Two-electron density-matrix bounds for CH₂N₂O₂ (SMILES C=N[N+](=O)[O-]), (8e, 8o)

The model geometry is Cs, with these bond lengths in Å: C–N1 1.25; N1–N2 1.38; N2–O1, N2–O2 1.20; C–H1 1.09; C–H2 1.08. Angles: N2–N1–C 127°, O1–N2–N1 116°, H1–C–N1 124°, H2–C–N1 118°. Dihedrals: O1–N2–N1–C −93°, N2–N1–C–H1 0°, H2–C–N1–N2 180°. H is the Coulomb Hamiltonian of 8 electrons in the 8 natural orbitals of a ¹A′ CASSCF/def2-SVP solution, with 15 inner orbitals (11 a′, 4 a″) kept full. This finite model is defined by its integrals in double precision, and its lower bounds say nothing about the continuum.

Orbitals (Cs labels; main atomic weights):
1 (a′): σ(C–H2); C 2p 41%, H2 1s 40%
2 (a′): σ(N1–N2); N1 2p 41%, N2 2p 34%
3 (a″): π(C–N1); N1 2p 57%, C 2p 42%
4 (a″): nonbonding; O 2p 99%
5 (a′): π*(N–O); O 2p 53%, N2 2p 40%
6 (a″): π*(C–N1); C 2p 57%, N1 2p 41%
7 (a′): σ*(N1–N2); N1 2p 33%, N2 2p 26%, N2 2s 16%
8 (a′): σ*(C–H2); H2 1s 52%, C 2p 24%

The determinant Φ with occupations |22220000⟩ lies at −297.2217 hartree. E is H's lowest singlet eigenvalue, in millihartree (mEh) from there, and −E will be called the correlation energy. How closely does each positivity condition bound E, and what does it forbid?

Energy bounds are rounded outwards (lower ones down, upper ones up). The gaps and percentages that follow come from the printed numbers, and are rounded down where marked ≥.

⟨H⟩ is linear in the one- and two-electron density matrices (the moments), so its minimum under conditions that every state obeys is a lower bound, here certified in interval arithmetic. The minimizing moments are called the optimum. With annihilators a, occupations n = a†a and their total N, ⟨B†B⟩ ≥ 0 for any linear combination B of monomials aa (D), a†a† (Q) or a†a (G). For aaa (T1) or a†aa (T2), the three-electron terms cancel in ⟨B†B + BB†⟩ ≥ 0. The moments are spin-invariant, and obey the sum rules ⟨X(N − 8)⟩ = ⟨XS_z⟩ = 0 for X = 1 or a†a. So the 8 electrons form 10 singlet and 18 triplet pairs, as do the 8 holes. The 583 distinct moments fill blocks of these sizes.
operators | A′ | A″
D, Q, spin 0 | 21 | 15
D, Q, spin 1 | 13 | 15
G, spin 0 | 34 | 30
G, spin 1 | 34 | 30
T1, spin 1/2 | 85 | 83
T1, spin 3/2 | 25 | 31
T2, spin 1/2 | 260 | 252
T2, spin 3/2 | 110 | 114

H couples Φ by V = 180 mEh to a function with occupations |22202000⟩ that lies Δ = 694 above it, so those two alone reach about Δ/2 − √(V² + Δ²/4) = −44. Full CI (900 ¹A′ functions) gives a state Ψ with the leading weights |22220000⟩ 0.887, |22202000⟩ 0.053, |22020200⟩ 0.036, |20220020⟩ 0.0086, |02220002⟩ 0.0062, |22002200⟩ 0.0021 and occupations 1.982, 1.976, 1.919, 1.888, 0.113, 0.082, 0.023, 0.018. Ψ proves E ≤ −121.8702 and is numerically exact, so a lower bound's gap to that is its own slack. Among cheaper upper bounds, CISD (81 functions) gives −113.2, CISDT (289 functions) gives −113.4 and CISDTQ (611 functions) gives −121.65.

In the ladder, Pauli caps each spin orbital at one electron. An eigenvalue is the least value of a condition's mean square over B with coefficients of norm 1, and the last column has those below −10⁻⁵ of the next two conditions, at each optimum.
conditions | E ≥ | gap | gap over −E | seconds | eigenvalues
D | −5157 | 5035.1298 | 4132% | 0.2 | Q −3.0, G −12
D+Pauli | −3108 | 2986.1298 | 2450% | 0.2 | Q −1.0, G −6.0
DQ | −880 | 758.1298 | 622% | 0.3 | G −3.0, T1 −0.50
DG | −131.84 | 9.9698 | 8.2% | 0.3 | Q −0.029, T1 −0.028
DQG | −129.62 | 7.7498 | 6.4% | 0.3 | T1 −0.0061, T2 −0.010
DQG+T1 | −123.396 | 1.5258 | 1.3% | 0.7 | T2 −0.0038
DQG+T2 | −121.9988 | 0.1286 | 0.11% | 5.6 | –
DQG+T1+T2 | −121.9974 | 0.1272 | 0.10% | 6.6 | –

D alone lets orbital 1 [σ(C–H2)] hold 3.97 electrons, and Pauli closes 41% of the D gap.

The D+Pauli optimum violates Q, for example on orbitals 1 [σ(C–H2)] and 4 [nonbonding]. For B = a†₁↑a†₄↑, B†B = (1−n₁↑)(1−n₄↑) = 1 − n₁↑ − n₄↑ + n₁↑n₄↑ has the mean 0.001 in Ψ, but −0.981 in that optimum. In all, Q closes 75% of the D+Pauli gap. Imposing this inequality alone gives E ≥ −2994, or 5.1% of the gain from Q. All of Q on these 2 orbitals gives E ≥ −2505, or 27% of that gain.

The DQ optimum violates G, for example on orbitals 1 [σ(C–H2)], 2 [σ(N1–N2)], 7 [σ*(N1–N2)] and 8 [σ*(C–H2)]. Take B₁ = a†₁↑a₂↓ and B₂ = a†₈↑a₇↓.
rounded mean of | Ψ | DQ
B₁†B₁ = (1−n₁↑)n₂↓ = n₂↓ − n₁↑n₂↓ | 0.009 | −0.238
B₂†B₂ = n₇↓(1−n₈↑) = n₇↓ − n₇↓n₈↑ | 0.011 | −0.251
B₁†B₂ = a†₂↓a₁↑a†₈↑a₇↓ = a†₂↓a†₈↑a₇↓a₁↑ | −0.001 | 0.977
The last column's −0.251 for B₂ is already impossible, and the cross term makes it worse. For B = B₁ − B₂, ⟨B†B⟩ = −0.238 − 0.251 − 2×0.977 = −2.443, against 0.022 in Ψ. In all, G closes 99% of the DQ gap. Imposing this 2×2 block alone gives E ≥ −830, or 6.7% of the gain from G. All of G on these 4 orbitals gives E ≥ −687, or 26% of that gain.

The DG optimum violates Q, for example on orbitals 1 [σ(C–H2)], 3 [π(C–N1)] and 6 [π*(C–N1)]. Take B₁ = a†₆↑a†₆↓, B₂ = a†₃↑a†₃↓ and B₃ = a†₁↑a†₁↓.
rounded mean of | Ψ | DG
B₁†B₁ = (1−n₆↑)(1−n₆↓) = 1 − n₆↑ − n₆↓ + n₆↑n₆↓ | 0.957 | 0.955
B₂†B₂ = (1−n₃↑)(1−n₃↓) = 1 − n₃↑ − n₃↓ + n₃↑n₃↓ | 0.038 | 0.039
B₃†B₃ = (1−n₁↑)(1−n₁↓) = 1 − n₁↑ − n₁↓ + n₁↑n₁↓ | 0.008 | 0.009
B₁†B₂ = a₆↓a₆↑a†₃↑a†₃↓ = a†₃↑a†₃↓a₆↓a₆↑ | −0.192 | −0.194
B₁†B₃ = a₆↓a₆↑a†₁↑a†₁↓ = a†₁↑a†₁↓a₆↓a₆↑ | −0.014 | −0.054
B₂†B₃ = a₃↓a₃↑a†₁↑a†₁↓ = a†₁↑a†₁↓a₃↓a₃↑ | 0.003 | −0.004
For B = B₁ + 4B₂ + 3B₃, the last column gives ⟨B†B⟩ = 0.955 + 16×0.039 + 9×0.009 − 8×0.194 − 6×0.054 − 24×0.004 = −0.312, against 0.089 in Ψ. In all, Q closes 22% of the DG gap. Imposing this 3×3 block alone gives E ≥ −131.36, or 22% of the gain from Q. All of Q on these 3 orbitals gives E ≥ −131.26, or 26% of that gain.

The DQG optimum violates T1, for example on orbitals 2 [σ(N1–N2)], 5 [π*(N–O)] and 7 [σ*(N1–N2)]. For B = a₇↑a₅↑a₂↑ (braces are anticommutators), {B†, B} = n₂↑n₅↑n₇↑ + (1−n₂↑)(1−n₅↑)(1−n₇↑) = 1 − n₂↑ − n₅↑ − n₇↑ + n₂↑n₅↑ + n₂↑n₇↑ + n₅↑n₇↑ has the mean 0.0009 in Ψ, but −0.0016 in that optimum. In all, T1 closes 80% of the DQG gap. Imposing this inequality alone gives E ≥ −129.59, or 0.5% of the gain from T1. All of T1 on these 3 orbitals gives E ≥ −129.45, or 2.7% of that gain.

The DQG optimum violates T2, for example on orbitals 2 [σ(N1–N2)], 3 [π(C–N1)], 6 [π*(C–N1)] and 7 [σ*(N1–N2)]. Take B₁ = a†₂↓a₇↓a₃↑ and B₂ = a†₂↓a₆↓a₂↑.
rounded mean of | Ψ | DQG
{B₁†, B₁} = (1−n₂↓)n₃↑n₇↓ + n₂↓(1−n₃↑)(1−n₇↓) = n₂↓ − n₂↓n₃↑ − n₂↓n₇↓ + n₃↑n₇↓ | 0.0486 | 0.0474
{B₂†, B₂} = n₂↑(1−n₂↓)n₆↓ + (1−n₂↑)n₂↓(1−n₆↓) | 0.0015 | −0.0004
{B₁†, B₂} = [(1−n₂↓) + n₂↓]a†₃↑a†₇↓a₆↓a₂↑ = a†₃↑a†₇↓a₆↓a₂↑ | 0.0052 | 0.0095
The last column's −0.0004 for B₂ is already impossible, and the cross term makes it worse. For B = B₁ − 3B₂, ⟨B†B + BB†⟩ = 0.0474 − 9×0.0004 − 6×0.0095 = −0.0132, against 0.0309 in Ψ. In all, T2 closes 98% of the DQG gap. Imposing this 2×2 block alone gives E ≥ −129.39, or 3.0% of the gain from T2. All of T2 on these 4 orbitals gives E ≥ −128.07, or 20% of that gain.

T2 closes 92% of the DQG+T1 gap. Its eigenvalue −0.0038 at that optimum belongs to B = 0.53 n₅↑a₄↑ + 0.53 n₅↓a₄↑ − 0.43 n₄↓a₄↑ − 0.35 a†₄↓a₅↓a₅↑ − 0.11 a†₂↑a₈↑a₄↑ + …

The optima's moments, here and above, are uncertified. In this selection, n with no arrow counts both spins.
rounded mean of | Ψ | DQG+T1+T2 | DQG+T1 | DQG | DQ
n₁ | 1.982 | 1.982 | 1.981 | 1.979 | 1.000
n₂ | 1.976 | 1.976 | 1.975 | 1.974 | 1.000
n₃ | 1.919 | 1.919 | 1.917 | 1.912 | 1.000
n₄ | 1.888 | 1.888 | 1.886 | 1.884 | 1.000
n₅ | 0.113 | 0.113 | 0.114 | 0.117 | 1.000
n₆ | 0.082 | 0.082 | 0.083 | 0.088 | 1.000
n₇ | 0.023 | 0.024 | 0.025 | 0.026 | 1.000
n₈ | 0.018 | 0.018 | 0.018 | 0.020 | 1.000
a†₅↑a†₅↓a₄↓a₄↑ | −0.230 | −0.230 | −0.231 | −0.232 | 0.001
a†₆↑a†₆↓a₃↓a₃↑ | −0.192 | −0.192 | −0.193 | −0.194 | 0.001
a†₇↑a†₇↓a₂↓a₂↑ | −0.097 | −0.098 | −0.099 | −0.105 | 0.034

So −121.9974 ≤ E ≤ −121.8702. CISD provably holds at least 113.2/129.62 ≥ 87.3% of the correlation energy by DQG, and 113.2/121.9974 ≥ 92.7% by DQG+T1+T2.